Rotating before bounding: the Majorana–Hubbard model on a graph of eight sites and eight bonds

The γᵢ are Hermitian, with γᵢγⱼ + γⱼγᵢ = 2δᵢⱼ, and act on 16 states, of both fermion parities. A string is a Hermitian product such as iγ₁γ₂, and squares to 1. Enclose the lowest eigenvalue E₀ of
  (a) H = −iγ₁γ₂ − iγ₂γ₃ − iγ₂γ₄ − iγ₃γ₅ − iγ₄γ₆ − iγ₅γ₇ − iγ₆γ₇ − iγ₆γ₈ + γ₁γ₂γ₃γ₅
  (b) H = iγ₁γ₂ − iγ₂γ₃ + iγ₂γ₄ − iγ₃γ₅ + iγ₄γ₆ − iγ₅γ₇ − iγ₆γ₇ + iγ₆γ₈ + 2γ₃γ₅γ₆γ₇

Bounds, including intermediate ones, are rounded outwards (lower ones down, upper ones up). Percentages come from the rounded numbers as printed.

(a) A sum Σ aP of mutually anticommuting strings squares to Σ a², so it is at least −√(Σ a²). Splitting the terms into such groups,
  −iγ₁γ₂ − iγ₂γ₃ − iγ₂γ₄ ≥ −√(1 + 1 + 1) = −√3
  γ₁γ₂γ₃γ₅ − iγ₅γ₇ ≥ −√(1 + 1) = −√2
  −iγ₄γ₆ − iγ₆γ₇ − iγ₆γ₈ ≥ −√(1 + 1 + 1) = −√3
  −iγ₃γ₅ ≥ −1
and E₀ ≥ −1 − √2 − 2√3 ≥ −5.8784.

A unitary U = exp(iθG/2) keeps the spectrum but changes this bound, so G and θ can be chosen to improve it. A string P that anticommutes with G becomes U†PU = cP + i·sPG, where c = cos θ and s = sin θ. G = iγ₂γ₅ with c = 0.6, s = 0.8 sends
  −iγ₁γ₂ → −(3i/5)γ₁γ₂ + (4i/5)γ₁γ₅, −iγ₂γ₃ → −(3i/5)γ₂γ₃ − (4i/5)γ₃γ₅, −iγ₂γ₄ → −(3i/5)γ₂γ₄ − (4i/5)γ₄γ₅, −iγ₃γ₅ → −(3i/5)γ₃γ₅ + (4i/5)γ₂γ₃, −iγ₅γ₇ → −(3i/5)γ₅γ₇ − (4i/5)γ₂γ₇
and gives H′ = −(3i/5)γ₁γ₂ + (4i/5)γ₁γ₅ + (i/5)γ₂γ₃ − (7i/5)γ₃γ₅ − (3i/5)γ₂γ₄ − (4i/5)γ₄γ₅ − iγ₄γ₆ − (3i/5)γ₅γ₇ − (4i/5)γ₂γ₇ − iγ₆γ₇ − iγ₆γ₈ + γ₁γ₂γ₃γ₅.

Grouping again,
  −(3i/5)γ₁γ₂ + (i/5)γ₂γ₃ ≥ −0.633
  −(3i/5)γ₂γ₄ + γ₁γ₂γ₃γ₅ − (4i/5)γ₂γ₇ ≥ −1.415
  (4i/5)γ₁γ₅ − (7i/5)γ₃γ₅ − (4i/5)γ₄γ₅ − (3i/5)γ₅γ₇ ≥ −1.898
  −iγ₄γ₆ − iγ₆γ₇ − iγ₆γ₈ ≥ −1.733
so E₀ ≥ −5.679.

For an upper bound, use the original H and start from the uniform mixture with iγ₁γ₂ = iγ₃γ₅ = iγ₆γ₇ = 1. Apply U in turn for
  G = iγ₄γ₇, c₁ = 21/29, s₁ = 20/29
  G = iγ₇γ₈, c₂ = 21/29, s₂ = 20/29
  G = iγ₁γ₃, c₃ = 15/17, s₃ = −8/17
  G = γ₁γ₂γ₃γ₇, c₄ = 12/13, s₄ = 5/13
Only products of the fixed strings have nonzero means in the starting state, so ⟨iγ₁γ₂⟩ = c₃ = 15/17, ⟨iγ₂γ₃⟩ = −s₃ = 8/17, ⟨iγ₂γ₄⟩ = 0, ⟨iγ₃γ₅⟩ = c₃c₄ = 180/221, ⟨iγ₄γ₆⟩ = s₁ = 20/29, ⟨iγ₅γ₇⟩ = s₄ = 5/13, ⟨iγ₆γ₇⟩ = c₁c₂c₄ = 5292/10933, ⟨iγ₆γ₈⟩ = c₁s₂ = 420/841, ⟨γ₁γ₂γ₃γ₅⟩ = −c₄ = −12/13. This gives ⟨H⟩ = −15/17 − 8/17 − 180/221 − 20/29 − 5/13 − 5292/10933 − 420/841 − 12/13 ≤ −5.1482.

Hence −5.679 ≤ E₀ ≤ −5.1482, a gap of 10% of the trial energy's depth below the spectrum's mean (at 0). Numerically (uncertified) E₀ ≈ −5.3980, so the lower bound has 53% of the slack.

(b) Grouping the terms,
  iγ₁γ₂ − iγ₂γ₃ + iγ₂γ₄ ≥ −√(1 + 1 + 1) = −√3
  iγ₄γ₆ + 2γ₃γ₅γ₆γ₇ + iγ₆γ₈ ≥ −√(1 + 4 + 1) = −√6
  −iγ₅γ₇ − iγ₆γ₇ ≥ −√(1 + 1) = −√2
  −iγ₃γ₅ ≥ −1
and E₀ ≥ −1 − √2 − √3 − √6 ≥ −6.5958.

G = iγ₃γ₇ with c = 0.6, s = −0.8 sends
  −iγ₂γ₃ → −(3i/5)γ₂γ₃ − (4i/5)γ₂γ₇, −iγ₃γ₅ → −(3i/5)γ₃γ₅ + (4i/5)γ₅γ₇, −iγ₅γ₇ → −(3i/5)γ₅γ₇ − (4i/5)γ₃γ₅, −iγ₆γ₇ → −(3i/5)γ₆γ₇ − (4i/5)γ₃γ₆
and gives H′ = iγ₁γ₂ − (3i/5)γ₂γ₃ − (4i/5)γ₂γ₇ + iγ₂γ₄ − (7i/5)γ₃γ₅ + (i/5)γ₅γ₇ + iγ₄γ₆ − (3i/5)γ₆γ₇ − (4i/5)γ₃γ₆ + iγ₆γ₈ + 2γ₃γ₅γ₆γ₇.

Grouping again,
  iγ₁γ₂ − (3i/5)γ₂γ₃ + iγ₂γ₄ − (4i/5)γ₂γ₇ ≥ −1.733
  −(7i/5)γ₃γ₅ − (4i/5)γ₃γ₆ ≥ −1.613
  iγ₄γ₆ + 2γ₃γ₅γ₆γ₇ + iγ₆γ₈ ≥ −2.45
  (i/5)γ₅γ₇ − (3i/5)γ₆γ₇ ≥ −0.633
so E₀ ≥ −6.429.

For an upper bound, use the original H and start from the uniform mixture with iγ₂γ₄ = iγ₃γ₆ = −1, iγ₅γ₇ = 1. Apply U in turn for
  G = iγ₅γ₆, c₁ = 3/5, s₁ = 4/5
  G = iγ₁γ₄, c₂ = 21/29, s₂ = 20/29
  G = γ₃γ₄γ₅γ₇, c₃ = 12/13, s₃ = −5/13
  G = γ₃γ₅γ₇γ₈, c₄ = 24/25, s₄ = 7/25
Then ⟨iγ₁γ₂⟩ = −s₂ = −20/29, ⟨iγ₂γ₃⟩ = −c₁c₂s₃c₄ = 1512/9425, ⟨iγ₂γ₄⟩ = −c₂c₃ = −252/377, ⟨iγ₃γ₅⟩ = s₁ = 4/5, ⟨iγ₄γ₆⟩ = s₃ = −5/13, ⟨iγ₅γ₇⟩ = c₁ = 3/5, ⟨iγ₆γ₇⟩ = s₁c₃c₄ = 1152/1625, ⟨iγ₆γ₈⟩ = −c₃s₄ = −84/325, ⟨γ₃γ₅γ₆γ₇⟩ = −c₃c₄ = −288/325. This gives ⟨H⟩ = −20/29 − 1512/9425 − 252/377 − 4/5 − 5/13 − 3/5 − 1152/1625 − 84/325 + 2·(−288/325) ≤ −6.0428.

Hence −6.429 ≤ E₀ ≤ −6.0428, a gap of 6.4% of the trial energy's depth below the spectrum's mean (at 0). Numerically E₀ ≈ −6.1638, so the lower bound has 69% of the slack.